The saturation field of the spin-½ Heisenberg sawtooth chain

Each cell n ∈ ℤ has spins aₙ and bₙ of length ½ (ħ = 1), and

H = H₀ − h Sᶻ_total, with H₀ = Σₙ [aₙ·bₙ + bₙ·aₙ₊₁ + aₙ·aₙ₊₁].

Bracket h_sat, the least h at which the polarized state is a ground state.

Upper bounds are rounded up, after adding a tiny safety margin.

The polarized state has ⟨H₀⟩ = 0.75 per cell. A magnon (one spin lowered by a step) of momentum k costs an eigenvalue of h + T, where the Hermitian matrix T has

T_aa = −2 + cos k, T_bb = −1, T_ab = 0.5 (1 + e^(−ik)).

With u = cos k, det(h + T) = h² + uh − 3h − 1.5u + 1.5. This is h(h − 2) at k = 0 and (h − 3)(h − 1) at k = π. Over all k, the largest root in h occurs at k = π. Below it a magnon lowers the energy, so h_sat ≥ h₁ = 3, where det(h + T) = 1.5(u + 1).

For each spin let ν = ½ − Sᶻ and β = S⁺. Then, summing the quadratic form over sites, H = const + β†(h + T)β + V, with

V = Σₙ [ν(aₙ)ν(bₙ) + ν(bₙ)ν(aₙ₊₁) + ν(aₙ)ν(aₙ₊₁)].

At h = 3, with |A|² = A†A, β†(h + T)β = Σₙ [(1/8) |a⁺ₙ + 4b⁺ₙ + a⁺ₙ₊₁|² + (3/8) |a⁺ₙ + a⁺ₙ₊₁|²]. Every part is nonnegative at h₁, so h_sat = h₁ exactly.

For comparison, H is the sum of the translates of

K = a₁·b₁ + b₁·a₂ + a₁·a₂ − h[(1/2) (aᶻ₁ + aᶻ₂) + bᶻ₁],

whose polarized state lies below all its states with 1, 2 and 3 magnons beyond h ≈ 3.00000, 1.333 and 0.000, so h_sat ≤ 3.00001.

With coupling g on aₙ·aₙ₊₁, the cluster b₁…b₃ confirms each h₁ as h_sat to 0.00001:

g | h₁ | reached at
−1 | 2 | k = 0
0.25 | 2 | k = 0
0.5 | 2 | every k
1.5 | 4 | k = π
2 | 5 | k = π
3 | 7 | k = π